N-representability conditions along a potential curve: starting from one C=C bond and one C–H σ bond of the molecule C=NC(=C)Cl

We compare three geometries.
A. The molecule C₃H₄ClN (SMILES C=NC(=C)Cl, with its heavy atoms numbered from the left). Bond lengths in Å: C3–C4 1.33; C4–H8 1.07.
B. The molecule C₃H₄ClN, with its C3–C4 bond stretched from 1.33 to 2.10 Å. Bond lengths in Å: C4–H8 1.08.
C. The molecule C₃H₄ClN, with its C3–C4 bond stretched from 1.33 to 3.00 Å. Bond lengths in Å: C4–H8 1.08.

We keep 6 electrons in 6 atom-centred combinations of RHF/6-31G orbitals, and freeze the other 40. They are 1 = sp(C4→H8), 2 = s(H8), 3 = sp(C3→C4), 4 = sp(C4→C3), 5 = p(C3), 6 = p(C4).

H = Σ h_pq E_pq + ½ Σ (pq|rs)(E_pq E_rs − δ_qr E_ps), where E_pq = a_p†a_q + b_p†b_q, and a and b annihilate up and down electrons. Our bounds are for this finite model, defined by these rounded integrals, with h_pq = h_qp, (pq|rs) = (qp|rs) = (rs|pq) and all others zero. Repulsion integrals under 8 were replaced by their mean field. All energies are in millihartree. H leaves out the nuclear repulsion and the frozen electrons' energy, which change with the geometry, so only the gaps can be compared between geometries. Each integral is given at A/B/C.
h11 = −2866/−2563/−2374, h22 = −2099/−1965/−1824, h33 = −2750/−2259/−1920, h44 = −2948/−2487/−2141, h55 = −2306/−1827/−1622, h66 = −2601/−2209/−2031, h12 = −412/−437/−442, h13 = −26/−13/−1, h14 = −108/−119/−83, h23 = −68/−20/2, h24 = −94/−4/53, h34 = −654/−176/−94, h56 = −127/−16/2
(11|11) = 805/814/813, (11|22) = 499/501/499, (11|33) = 407/285/201, (11|44) = 652/587/535, (11|55) = 316/226/165, (11|66) = 597/550/547, (22|22) = 823/824/820, (22|33) = 270/209/160, (22|44) = 372/351/329, (22|55) = 230/177/138, (22|66) = 371/350/347, (33|33) = 861/730/647, (33|44) = 553/368/253, (33|55) = 634/547/498, (33|66) = 404/288/211, (44|44) = 824/653/535, (44|55) = 404/280/205, (44|66) = 602/501/455, (55|55) = 619/551/521, (55|66) = 328/239/181, (66|66) = 581/502/498
(12|12) = 14/12/12, (13|13) = 10/0/0, (14|14) = 64/61/56, (16|16) = 66/66/68, (24|24) = 0/8/8, (34|34) = 15/8/0, (35|35) = 81/73/65, (46|46) = 70/41/31
(11|12) = 0/0/8, (11|13) = 30/0/0, (11|14) = 25/0/−8, (11|24) = 9/0/0, (11|34) = 0/−19/0, (11|56) = −15/−14/−13, (22|12) = 23/19/18, (22|13) = 20/0/0, (22|14) = 22/0/−17, (22|23) = 0/−8/−11, (22|24) = −25/−33/−30, (33|12) = −9/0/0, (33|13) = −41/−10/0, (33|14) = 10/22/14, (33|23) = −8/0/0, (33|24) = 20/15/0, (33|34) = 24/0/0, (33|56) = 0/−12/−8, (44|12) = −25/−13/−8, (44|14) = 12/24/15, (44|24) = 30/24/21, (44|34) = 25/0/0, (44|56) = 0/−8/−9, (55|13) = −28/0/0, (55|14) = 10/15/10, (55|24) = 13/9/0, (55|56) = −11/−15/−8, (66|12) = −11/0/0, (66|13) = 13/0/0, (66|14) = 9/0/0, (66|24) = 16/12/12, (66|34) = 0/−8/0, (66|56) = −9/−10/−10
(14|24) = −8/0/0, (16|35) = 9/0/0, (16|46) = 35/21/15, (35|46) = 23/10/0

We want one set of conditions that bounds the energy E of the lowest singlet well at all three geometries. Which are needed where? The variational 2-RDM (two-electron reduced density matrix) lower bound, or bootstrap, is a semidefinite program. Its unknowns are the one- and two-body moments (expectation values), and it minimizes ⟨H⟩ under conditions that the true state meets. The moments that it finds, the minimizer, need not be those of any state. They can be taken real, and averaged over spin rotations and the changes of orbitals' signs that leave H unchanged. We start with the sum rules ⟨N⟩ = 6, ⟨E_pq N⟩ = 6⟨E_pq⟩ and ⟨S²⟩ = 0, and with ⟨O†O⟩ ≥ 0 for every O that removes two electrons (the P condition), adds two (Q) or moves one (G). At each step we try further conditions, going on to larger ones, up to a limit, if none gains much. We shortlist them by their results, and from that list keep the cheapest that lowers the largest gap at least three quarters as much as the best.

For orbital 1, say, n1 = E11, m1 = 2 − n1, q1 = n1 − 1, S1 is its spin, and s1 projects on single occupation. Numbers are computed in floating point unless they are called proved. Proved bounds are rounded outwards. Unproved energies and gains can be off by 1 in their last digit, as we round them so that they add up. Working uses the printed numbers, an expectation value given without working uses the unrounded moments, and a 0 may be a small number rounded.

The upper bounds come from trial states. Their main configurations are given as the number of electrons in each orbital, with their weights rounded down.
At A, the lowest singlet eigenvector is at −11162.514, with 111111 21.4%, 201111 10.4%, 112011 9.1%, 110211 7.7%, 111120 5.7%, 021111 5.2%.
At B, the lowest singlet eigenvector is at −9072.651, with 111111 31.5%, 201111 15.0%, 112011 9.3%, 021111 7.8%, 202011 5.4%, 110211 5.1%.
At C, the lowest singlet eigenvector is at −8187.248, with 111111 42.5%, 201111 19.8%, 021111 10.8%, 112011 7.2%, 202011 4.2%, 111120 2.0%.

Step 1. P, Q and G leave gaps of 4.623, 10.249 and 11.805.

We look at A. We show a few of the moments, rounded, in units of 10⁻⁴. We mostly pick ones that differ a lot from the trial state's, or that a test below depends on.
moment | meaning | trial state | minimizer
S1·S2 | spin correlation of sp(C4→H8) and s(H8) | −4285 | −4351
S1·S5 | spin correlation of sp(C4→H8) and p(C3) | −200 | −267
S1·S6 | spin correlation of sp(C4→H8) and p(C4) | 187 | 260
S2·S5 | spin correlation of s(H8) and p(C3) | 188 | 255
S2·S6 | spin correlation of s(H8) and p(C4) | −201 | −273
E41 | an electron from sp(C4→H8) to sp(C4→C3) | −272 | −274
E61E64 | electrons from sp(C4→H8) to p(C4) and from sp(C4→C3) to p(C4) | −22 | −78
Against the trial state, the minimizer changes the terms of H that move no electrons by −8.17. Among the others, it saves most on moving an electron from sp(C4→H8) to sp(C4→C3) (−0.88), then two electrons from sp(C4→H8) and sp(C4→C3) to p(C4) (−0.39), then a pair from sp(C4→H8) to sp(C4→C3) (−0.29).

To find the numbered tests, we scan thousands of simple inequalities at the minimizer, and pick a few that it breaks, favouring short ones with a large estimated gain. For contrast, we sometimes add one that it meets.

Erdahl's T2 condition is ⟨O†O + OO†⟩ ≥ 0 for any sum O of products of a creator followed by two annihilators. The three-body terms cancel.
(1) This tests the amplitude for moving an electron from s(H8) to sp(C3→C4) with the T2 operators u = E61a2, v = E62a1 and w = E63a1, writing (u,v) for ⟨u†v + vu†⟩.
(u,u) = ⟨½ + ½ q1q2 − ½ q1q6 − ½ q2q6 − 2 S1·S6⟩ = 5000 + ½(−4180) − ½(−212) − ½(214) − 2(260) = 2389
(v,v) = ⟨½ + ½ q1q2 − ½ q1q6 − ½ q2q6 − 2 S2·S6⟩ = 5000 + ½(−4180) − ½(−212) − ½(214) − 2(−273) = 3455
(w,w) = ⟨½ + ½ q1q3 − ½ q1q6 − ½ q3q6 − 2 S3·S6⟩ = 5000 + ½(193) − ½(−212) − ½(609) − 2(−262) = 5422
(u,v) = ⟨−¼ − ¼ q1q2 + ¼ q1q6 + ¼ q2q6 − S1·S2 + S1·S6 + S2·S6⟩ = −2500 − ¼(−4180) + ¼(−212) + ¼(214) − (−4351) + 260 + (−273) = 2883.5
(u,w) = ⟨½ E12E31 − ½ E62E36⟩ = ½(−328) − ½(98) = −213
(v,w) = ⟨½ E32 + ½ E32q1 + E62E36⟩ = ½(308) + ½(80) + 98 = 292
For O = 12u − 10v + w, (O,O) = 144(2389) + 100(3455) + 5422 − 240(2883.5) + 24(−213) − 20(292) = −8054, which is impossible. The trial state gives 7941. Mixing in 8054/15995 ≈ 50% of the trial state would repair it, so alone it can close at most that much of the gap.

We look at B.
moment | meaning | trial state | minimizer
s5 | p(C3) singly occupied | 8058 | 8113
s6 | p(C4) singly occupied | 8058 | 8104
S1·S5 | spin correlation of sp(C4→H8) and p(C3) | −293 | −461
S2·S6 | spin correlation of s(H8) and p(C4) | −285 | −464
E41 | an electron from sp(C4→H8) to sp(C4→C3) | 448 | 431
Against the trial state, the minimizer changes the terms of H that move no electrons by −14.02. Among the others, it saves most on moving an electron from sp(C4→H8) to sp(C4→C3) (−1.31), then a pair from sp(C4→H8) to sp(C4→C3) (−0.83), then a pair from sp(C3→C4) to p(C3) (−0.75).

(2) X = −q5 − q6, or 2 less the electrons in p(C3) and p(C4), takes integer values, so X² ≥ X.
⟨X⟩ = ⟨−q5 − q6⟩ = −1 − (−60) = 59
⟨X²⟩ = ⟨2 − s5 − s6 + 2 q5q6⟩ = 20000 − 8113 − 8104 + 2(−1884) = 15
⟨½X(X − 1)⟩ = ½(15) − ½(59) = −22, which is impossible. The trial state gives 33. So alone it can close at most 22/55 ≈ 40% of the gap.

We look at C.
moment | meaning | trial state | minimizer
q6 | excess electrons in p(C4) | −325 | −725
s6 | p(C4) singly occupied | 9128 | 8768
q5q6 | excess electrons in p(C3) times excess electrons in p(C4) | −775 | −1191
E65 | an electron from p(C3) to p(C4) | 4691 | 4996
E53E54 | electrons from sp(C3→C4) to p(C3) and from sp(C4→C3) to p(C3) | 145 | 449
Against the trial state, the minimizer changes the terms of H that move no electrons by −11.76. Among the others, it saves most on moving an electron from p(C3) to p(C4) (−2.76), then a pair from sp(C3→C4) to p(C3) (−1.50).

(3) X = q1 + q2 − q5 − q6 takes integer values, so X² ≥ X.
⟨X⟩ = ⟨q1 + q2 − q5 − q6⟩ = 1503 + (−1366) − 302 − (−725) = 560
⟨X²⟩ = ⟨4 − s1 − s2 − s5 − s6 + 2 q1q2 − 2 q1q5 − 2 q1q6 − 2 q2q5 − 2 q2q6 + 2 q5q6⟩ = 40000 − 5824 − 5890 − 8817 − 8768 + 2(−4059) − 2(97) − 2(−161) − 2(−72) − 2(131) + 2(−1191) = 211
⟨½X(X − 1)⟩ = ½(211) − ½(560) = −174.5, which is impossible. The trial state gives 83. So alone it can close at most 174.5/257.5 ≈ 68% of the gap.

T2′ extends T2 by letting each of its two squares add its own single annihilators, on any of the same orbitals, to O.
(4) This tests the amplitude for moving two electrons from sp(C3→C4) and sp(C4→C3) to p(C3) with the T2′ operators u = E45a5, v = q5a3 and w = q6a3.
(u,u) = ⟨½ − ½ s5 − ½ q4q5⟩ = 5000 − ½(8817) − ½(685) = 249
(v,v) = ⟨1 − s5⟩ = 10000 − 8817 = 1183
(w,w) = ⟨1 − s6⟩ = 10000 − 8768 = 1232
(u,v) = ⟨−E53E54⟩ = −449
(u,w) = 0
(v,w) = ⟨q5q6⟩ = −1191
For O = u + v + w, (O,O) = 249 + 1183 + 1232 + 2(−449) + 2(0) + 2(−1191) = −616, which is impossible. The trial state gives 229.

T1 is like T2, but for products of three annihilators. Braces limit O to some orbitals. Three sets in braces give the orbitals for each of O's three factors. We can ask that a few orbitals have a positive reduced density matrix, with only the electron numbers and spins that the other orbitals can complete. Its higher moments are new unknowns, shared with any other condition on those orbitals.
A condition's cost is its number of Lagrange multipliers: one for an equation or inequality, and r(r + 1)/2 for each spin block with r rows, which makes 2034 for P, Q and G. Its gain is the rise in the bound when we add it and solve again.
To search for good orbitals for a type of condition, we estimate the gains of many choices at one geometry, solve with up to three of the most promising, and list the best at that geometry. Other candidates may just take the orbitals of a numbered test. In all we solve with 22 conditions, and list 11.
condition | cost | gain at A | gain at B | gain at C | largest gap
(1) alone | 1 | 0.138 | 0.009 | 0.000 | 11.805
(2) alone | 1 | 0.000 | 0.046 | 0.525 | 11.280
(3) alone | 1 | 0.000 | 0.005 | 0.259 | 11.546
(1) with any coefficients | 6 | 0.139 | 0.041 | 0.032 | 11.773
(4) with any coefficients | 6 | 0.000 | 0.001 | 0.436 | 11.369
(2) for every choice of orbitals | 15 | 0.000 | 0.046 | 0.525 | 11.280
T1 on {1,2,4} | 37 | 0.288 | 0.570 | 0.281 | 11.524
T1 on {3,5,6} | 37 | 0.040 | 0.213 | 0.800 | 11.005
T2 on {1,2} | 39 | 0.000 | 0.000 | 0.000 | 11.805
density matrix of {3,5,6} | 105 | 0.100 | 1.575 | 2.554 | 9.251
T2 on {5,6}†{2}{1,2,3,4} | 126 | 0.567 | 0.861 | 0.666 | 11.139
We keep the density matrix of {3,5,6}, and the gaps become 4.523, 8.674 and 9.251.

Step 2. The largest gap is at C.
moment | meaning | trial state | minimizer
S1·S2 | spin correlation of sp(C4→H8) and s(H8) | −4207 | −4324
S1·S5 | spin correlation of sp(C4→H8) and p(C3) | −386 | −575
S1·S6 | spin correlation of sp(C4→H8) and p(C4) | 356 | 532
E41² | a pair from sp(C4→H8) to sp(C4→C3) | −66 | −165
E61² | a pair from sp(C4→H8) to p(C4) | −21 | −120

(5) This tests the spins and occupations of sp(C4→H8), s(H8) and p(C4) with the T2′ operators u = a1E16, v = E26a2 and w = m1a6.
(u,u) = ⟨½ − ½ q1 + ½ s1 − 2 S1·S6⟩ = 6113
(v,v) = ⟨½ + ½ q2 + ½ s2 − 2 S2·S6⟩ = 8323
(w,w) = ⟨2 − 2 q1 − s1⟩ = 11209
(u,v) = ⟨−¼ + ¼ q1 − ¼ q2 + ¼ q1q2 + S1·S2⟩ = −7128
(u,w) = ⟨1 − q1 − ½ s1⟩ = 5604
(v,w) = ⟨−½ + ½ q1 − ½ q2 + ½ q1q2⟩ = −5606
For O = 9u + 7v − w, (O,O) = 81(6113) + 49(8323) + 11209 + 126(−7128) − 18(5604) − 14(−5606) = −6327, which is impossible. The trial state gives 9075. So alone it can close at most 6327/15402 ≈ 41% of the gap.

We solve with 32 conditions, and list 11. From a long list like this one we also drop some at random, but never the best of all at that geometry.
condition | cost | gain at A | gain at B | gain at C | largest gap
(5) alone | 1 | 0.000 | 0.022 | 0.199 | 9.052
T2 on {1,2} | 39 | 0.000 | 0.000 | 0.000 | 9.251
T2 on {2,3,4}†{5,6}{5,6} | 84 | 0.101 | 0.144 | 0.023 | 9.228
density matrix of {1,2,4} | 105 | 0.501 | 0.943 | 0.954 | 8.297
(5) for every choice of orbitals | 120 | 0.000 | 0.022 | 0.199 | 9.052
T1 on {2}{2,3,6}{1,2,3,5} | 135 | 0.721 | 0.302 | 0.409 | 8.842
T1 on {1,2,4,6} | 220 | 0.682 | 1.303 | 1.815 | 7.436
T2 on {3,4,5}†{3,5}{3,4,5} | 345 | 0.001 | 0.182 | 0.163 | 9.088
T2′ on {2,3,4,5}†{3,4}{3,5} | 744 | 0.042 | 0.720 | 0.699 | 8.552
density matrix of {1,2,4,6} | 860 | 2.196 | 3.842 | 3.988 | 5.263
T1 on {1,2,3,4,6} | 875 | 1.805 | 3.386 | 3.000 | 6.251
We keep the density matrix of {1,2,4,6}, and the gaps become 2.327, 4.832 and 5.263.

Step 3. The largest gap is at C.
moment | meaning | trial state | minimizer
q5q6 | excess electrons in p(C3) times excess electrons in p(C4) | −775 | −811
S3·S6 | spin correlation of sp(C3→C4) and p(C4) | −2493 | −2275
S4·S5 | spin correlation of sp(C4→C3) and p(C3) | −2440 | −2150
E61² | a pair from sp(C4→H8) to p(C4) | −21 | −45
E63E54 | electrons from sp(C3→C4) to p(C4) and from sp(C4→C3) to p(C3) | 1140 | 1638

(6) This tests the amplitude for moving two electrons from sp(C3→C4) and sp(C4→C3) to p(C3) and p(C4) with the T2′ operators u = q5a3, v = q6a3 and w = E45a6.
(u,u) = ⟨1 − s5⟩ = 10000 − 9098 = 902
(v,v) = ⟨1 − s6⟩ = 10000 − 9073 = 927
(w,w) = ⟨½ − ½ q4q5 − ½ q4q6 + ½ q5q6 − 2 S4·S5⟩ = 5000 − ½(319) − ½(−372) + ½(−811) − 2(−2150) = 8921
(u,v) = ⟨q5q6⟩ = −811
(u,w) = ⟨−½ E63E54⟩ = −½(1638) = −819
(v,w) = ⟨−½ E63E54⟩ = −½(1638) = −819
For O = 6u + 6v + w, (O,O) = 36(902) + 36(927) + 8921 + 72(−811) + 12(−819) + 12(−819) = −3283, which is impossible. The trial state gives 2838.

Doublet or quartet limits O to that spin.
We solve with 14 conditions, and list 7.
condition | cost | gain at A | gain at B | gain at C | largest gap
(6) with any coefficients | 6 | 0.000 | 0.000 | 0.047 | 5.216
quartet T1 | 210 | 0.399 | 0.702 | 0.487 | 4.776
T2 on {3,4,5} | 423 | 0.038 | 0.425 | 0.274 | 4.989
T2′ on {4,5,6}†{3,5}{5,6} | 480 | 0.000 | 0.080 | 0.313 | 4.950
T1 on {3,4}{2,4,5,6}{3,4,5,6} | 510 | 0.550 | 1.777 | 1.367 | 3.896
density matrix of {1,3,4,5} | 860 | 0.975 | 3.172 | 4.248 | 1.660
T1 on {1,3,4,5,6} | 875 | 0.791 | 2.191 | 1.750 | 3.513
We keep the density matrix of {1,3,4,5}, and the gaps become 1.352, 1.660 and 1.015.

Step 4. The largest gap is at B.
moment | meaning | trial state | minimizer
q1q5 | excess electrons in sp(C4→H8) times excess electrons in p(C3) | 79 | 111
q1q6 | excess electrons in sp(C4→H8) times excess electrons in p(C4) | −83 | −109
S3·S6 | spin correlation of sp(C3→C4) and p(C4) | −1024 | −1003
E41 | an electron from sp(C4→H8) to sp(C4→C3) | 448 | 452
E65 | an electron from p(C3) to p(C4) | 7386 | 7410

(7) An odd number of electrons in sp(C4→H8), s(H8) and sp(C3→C4) leaves a net spin. With Y = q1 + q2 + q3 and T = S1 + S2 + S3, Y + 2Tz is odd, so its square is at least 1, and averaging over rotations gives 3Y² + 4T² ≥ 3.
⟨Y²⟩ = ⟨3 − s1 − s2 − s3 + 2 q1q2 + 2 q1q3 + 2 q2q3⟩ = 30000 − 5744 − 5775 − 6550 + 2(−4199) + 2(305) + 2(−338) = 3467
⟨T²⟩ = ⟨¾ s1 + ¾ s2 + ¾ s3 + 2 S1·S2 + 2 S1·S3 + 2 S2·S3⟩ = ¾(5744) + ¾(5775) + ¾(6550) + 2(−4265) + 2(−167) + 2(119) ≈ 4926
⟨3Y² + 4T² − 3⟩ = 3(3467) + 4(4926) − 30000 = 105, so it holds. The trial state gives 219.

We solve with 27 conditions, and list 12.
condition | cost | gain at A | gain at B | gain at C | largest gap
quartet T1 | 210 | 0.147 | 0.051 | 0.026 | 1.609
density matrices of {1,2,3}, {1,2,5}, {3,4,6} and {4,5,6} | 420 | 0.097 | 0.264 | 0.309 | 1.396
T2 on {4,5,6} | 423 | 0.000 | 0.051 | 0.032 | 1.609
T1 on {4,6}{1,3,5}{1,3,4,5,6} | 510 | 0.231 | 0.308 | 0.161 | 1.352
T2 on {4,6}†{2,4,6}{3,5,6} | 731 | 0.008 | 0.185 | 0.026 | 1.475
T1 on {1,3,4,5,6} | 875 | 0.290 | 0.396 | 0.215 | 1.264
T2′ on {1,3,4,5,6}†{4,6}{5,6} | 1155 | 0.064 | 0.269 | 0.101 | 1.391
T2 on {3,4,5,6}†{3,4,6}{3,4,5,6} | 2130 | 0.101 | 0.269 | 0.108 | 1.391
all of T1 | 2695 | 0.799 | 0.919 | 0.474 | 0.741
quartet T2 on {1,2,3,4,6}†{1,3,4,5,6}{2,3,4,5,6} | 2850 | 0.489 | 0.611 | 0.201 | 1.049
T2′ on {3,4,5,6} | 2928 | 0.141 | 0.325 | 0.172 | 1.335
T2 on {1,2,3,4,5,6}†{3,4,5,6}{3,4,5,6} | 5322 | 0.446 | 0.542 | 0.218 | 1.118
We keep all of T1, and the gaps become 0.553, 0.741 and 0.541.

The non-parallelity error, the largest gap less the smallest, has gone from 7.182 to 0.200. For comparison, P, Q and G would leave 0.810, 2.653 and 4.117 with all of T1 at a cost of 2695, or 0.093, 0.788 and 1.764 with all of T2′ at a cost of 30201.

For the conditions that we kept, the Lagrange multipliers write H as a constant plus terms with nonnegative expectation values (a sum-of-squares certificate, too long to print). Rounding them and the trial states, checking in exact arithmetic and rounding the result outwards proves −11163.068 ≤ E(A) ≤ −11162.514, −9073.392 ≤ E(B) ≤ −9072.650 and −8187.790 ≤ E(C) ≤ −8187.248.
Evaluating the certificate in the trial state shows where the remaining gap at B is, rounded so as to add up: 0.006 in P, 0.017 in Q, 0.144 in G, 0.191 in the density matrix of {3,5,6}, 0.069 in the density matrix of {1,2,4,6}, 0.034 in the density matrix of {1,3,4,5} and 0.280 in all of T1.